Choosing moments to bound the energy of an acyclic C₉H₁₁ anion in the Hubbard model

The neutral parent is C₉H₁₁, with the SMILES [CH2]C(=C)C=CC=CC=C. Its nine carbons, numbered in that order, have one π orbital each, and the eight bonds are 1–2–3, 4–5–6–7–8–9 and 2–4. The Hamiltonian is H = −t Σ hᵢⱼ + U Σ nᵢ↑nᵢ↓, where hᵢⱼ = Σσ (c†ᵢσ cⱼσ + h.c.) hops along a bond. Here t = 1 and U = 4, so energies are in units of t.

E₀ is the lowest energy of this finite lattice model with 10 π electrons. Which of 11 families of constraints raise a lower bound on it most cheaply?

Bounds are rounded outwards (lower ones down, upper ones up), and in the table of candidates, shares between 1.5% and 2% are rounded down. Unless stated otherwise, gaps and percentages come from the printed numbers.

The Hückel levels are ±1.962, ±1.663, ±1.111, ±0.390 and 0, so 10 free electrons close a shell below a gap of 0.390, at a total of −10.25. With the interaction, the best determinant found, with Sᶻ = 1, gives E₀ ≤ −0.5698, and a Lanczos vector of spin 1 over 15,876 determinants gives E₀ ≤ −1.6551. Their difference, 1.0853, serves as the correlation energy.

A ground state makes the matrix ⟨A†B⟩ positive semidefinite for A, B in any list of operators, and has ⟨A†(Σnᵢ − 10)⟩ = 0, so the least ⟨H⟩ under these conditions is a lower bound. The first list has 1, cᵢσ, nᵢ, nᵢ↑nᵢ↓, cᵢ↑cᵢ↓, the spins Sᵢ and their adjoints. Averaging over spin rotations and the symmetry (1↔3) leaves 218 unknown moments, and the bound is −6.2517. No state has the optimal moments found. They make atom 8 empty, single and double with probabilities p₀ = 0.000, p₁ = 1.000 and p₂ = 0.000, for which Cauchy–Schwarz limits √(⟨h₇₈⟩² + ⟨h₈₉⟩²) to √(8p₁)(√p₀ + √p₂) = 0.00, yet they have √(0.981² + 1.731²) = 1.99.

At atom 2 the equations of motion are
  [c₂↑, H] = −c₁↑ − c₃↑ − c₄↑ + 4n₂↓c₂↑,
  [n₂↓c₂↑, H] = 4n₂↓c₂↑ − (n₂↓c₁↑ − S⁻₂c₁↓ + c†₁↓c₂↑c₂↓) − (n₂↓c₃↑ − S⁻₂c₃↓ + c†₃↓c₂↑c₂↓) − (n₂↓c₄↑ − S⁻₂c₄↓ + c†₄↓c₂↑c₂↓).
They suggest some of these 11 candidates, each taken together with adjoints, spin-rotated images and i ↔ j:
- Hubbard operators: nᵢ↓cᵢ↑ on the 9 atoms
- bond hops: c†ᵢσ cⱼσ′ on the 8 bonds
- bond pairs: cᵢσ cⱼσ′ on the 8 bonds
- spin-dressed electrons: Sᶻᵢcⱼ↑ + S⁻ᵢcⱼ↓ on the 8 bonds
- charge-dressed electrons: nᵢcⱼ↑ on the 8 bonds
- spin-3/2 operators: S⁺ᵢcⱼ↓ on the 8 bonds
- exchange operators: Sᵢ·Sⱼ on the 8 bonds
- distant spin dressings: Sᶻᵢcₖ↑ + S⁻ᵢcₖ↓ on the 8 pairs i, k two bonds apart
- distant pairs: cᵢσ cₖσ′ on the 8 pairs i, k two bonds apart
- three-site operators: the spin-½ parts of c†cc, one factor per atom, on the 8 connected triples
- four-site density matrices: ρ ⪰ 0 on the 7 connected sets of four

Each round tries every candidate left. The table gives the share of the remaining gap that it closes, and in brackets the moments that it adds. Of those that close at least 2% and a third of the round's largest share, the best per added moment is kept. A row ends when its family is kept, and too large means over 3500 moments. Nothing tried in round 6 reaches 2%, so we stop there. Figures for sets whose bounds aren't printed use unrounded values.

candidate | round 1 | round 2 | round 3 | round 4 | round 5 | round 6
Hubbard operators | 77% (86)
bond hops | 75% (224) | 12% (210) | 6% (190) | 1.5% (167) | 0.5% (147) | 0.1% (86)
bond pairs | 39% (101) | 0% (87) | <0.1% (80) | 0% (80) | <0.1% (73) | 1% (42)
spin-dressed electrons | 0% (188) | 52% (253)
charge-dressed electrons | 44% (188) | 17% (253) | 12% (379) | 18% (481)
spin-3/2 operators | 0% (121) | 0% (107) | 8% (60) | 0.2% (50) | 0% (50) | 0% (40)
exchange operators | 0% (108) | 0% (108) | 0.1% (108) | 0.2% (95) | <0.1% (95) | 0% (95)
distant spin dressings | 0% (173) | 34% (231) | 30% (357)
distant pairs | 0% (96) | 0% (83) | 7% (83) | 0% (77) | 0% (77) | <0.1% (55)
three-site operators | <0.1% (798) | 7% (1022) | 29% (1408) | 23% (1706) | 37% (1910)
four-site density matrices | too large | too large | too large | too large | too large | too large

round | added | moments | largest block | seconds for the kept set | E₀ ≥ | gap/correlation energy
1 | Hubbard operators | 304 | 16 | 0.1 | −2.7254 | 99%
2 | spin-dressed electrons | 557 | 30 | 0.3 | −2.1717 | 48%
3 | distant spin dressings | 914 | 43 | 0.7 | −2.0178 | 33%
4 | charge-dressed electrons | 1395 | 57 | 2.7 | −1.9541 | 28%
5 | three-site operators | 3305 | 96 | 21 | −1.8436 | 17%

The spin-dressed electrons work together with the Hubbard operators: they raise the bound by under 0.001 in round 1, but by 0.5537 in round 2. Once the Hubbard operators are in, the gain from bond hops falls from 3.455 to 0.128. Leaving one family out of the final set multiplies its gap by 3.6 (Hubbard operators), 2.5 (spin-dressed electrons), 1.34 (distant spin dressings), 1.48 (charge-dressed electrons) and 1.59 (three-site operators).

Here are some uncertified moments of the optima found, beside the symmetry-averaged trial state's. Spin correlations are left out where the energy needn't fix them yet.

moment | round 1 | round 2 | round 5 | trial state
⟨n₁⟩ | 1.062 | 1.085 | 1.089 | 1.046
⟨n₂⟩ | 1.142 | 1.140 | 1.120 | 1.081
⟨n₄⟩ | 1.124 | 1.122 | 1.138 | 1.167
⟨n₅⟩ | 1.127 | 1.129 | 1.134 | 1.161
⟨n₆⟩ | 1.128 | 1.134 | 1.134 | 1.161
⟨n₁↑n₁↓⟩ | 0.087 | 0.117 | 0.123 | 0.088
⟨n₂↑n₂↓⟩ | 0.230 | 0.222 | 0.211 | 0.186
⟨n₄↑n₄↓⟩ | 0.167 | 0.183 | 0.202 | 0.232
⟨n₅↑n₅↓⟩ | 0.185 | 0.197 | 0.206 | 0.237
⟨n₆↑n₆↓⟩ | 0.181 | 0.199 | 0.207 | 0.236
⟨h₁₂⟩ | 1.065 | 0.998 | 0.944 | 0.929
⟨h₂₄⟩ | 0.869 | 0.879 | 0.896 | 0.880
⟨h₄₅⟩ | 1.113 | 1.095 | 1.090 | 1.077
⟨h₅₆⟩ | 1.042 | 1.045 | 1.028 | 1.064
⟨h₆₇⟩ | 1.075 | 1.053 | 1.086 | 1.071
⟨S₁·S₂⟩ | – | −0.290 | −0.242 | −0.273
⟨S₂·S₄⟩ | – | −0.210 | −0.168 | −0.172
⟨S₄·S₅⟩ | – | −0.320 | −0.274 | −0.243
⟨S₅·S₆⟩ | – | −0.294 | −0.241 | −0.230

The mean occupations per one-electron orbital, each rounded on its own, are:

level | round 1 | round 2 | round 5 | trial state
−1.962 | 1.997 | 1.904 | 1.858 | 1.866
−1.663 | 1.959 | 1.887 | 1.851 | 1.845
−1.111 | 1.827 | 1.836 | 1.841 | 1.819
−0.390 | 1.563 | 1.691 | 1.779 | 1.793
0.000 | 1.111 | 1.161 | 1.131 | 1.000
0.390 | 0.863 | 0.876 | 0.872 | 1.044
1.111 | 0.352 | 0.303 | 0.296 | 0.274
1.663 | 0.189 | 0.190 | 0.198 | 0.193
1.962 | 0.140 | 0.153 | 0.173 | 0.165

With the multipliers checked in interval arithmetic, the families kept give −1.8436 ≤ E₀ ≤ −1.6551. For other values of U, here is the bracket with the first list and Hubbard operators, and the share of it that one more family closes. Families that would need 1800 moments or more in the original model are left out.

U | 1 | 2 | 8 | 16
E₀ ≤ | −7.569 | −5.258 | 3.890 | 12.914
E₀ ≥ | −7.797 | −5.899 | 2.433 | 11.282
bond hops | 18% | 14% | 6% | 3%
bond pairs | 0% | 0% | 0% | 0%
spin-dressed electrons | 66% | 52% | 53% | 55%
charge-dressed electrons | 22% | 15% | 27% | 44%
spin-3/2 operators | 0% | 0% | 0% | 0%
exchange operators | 0% | 0% | 0% | 0%
distant spin dressings | 54% | 40% | 30% | 28%
distant pairs | 0% | 0% | 0% | 0%
three-site operators | 17% | 10% | 5% | 3%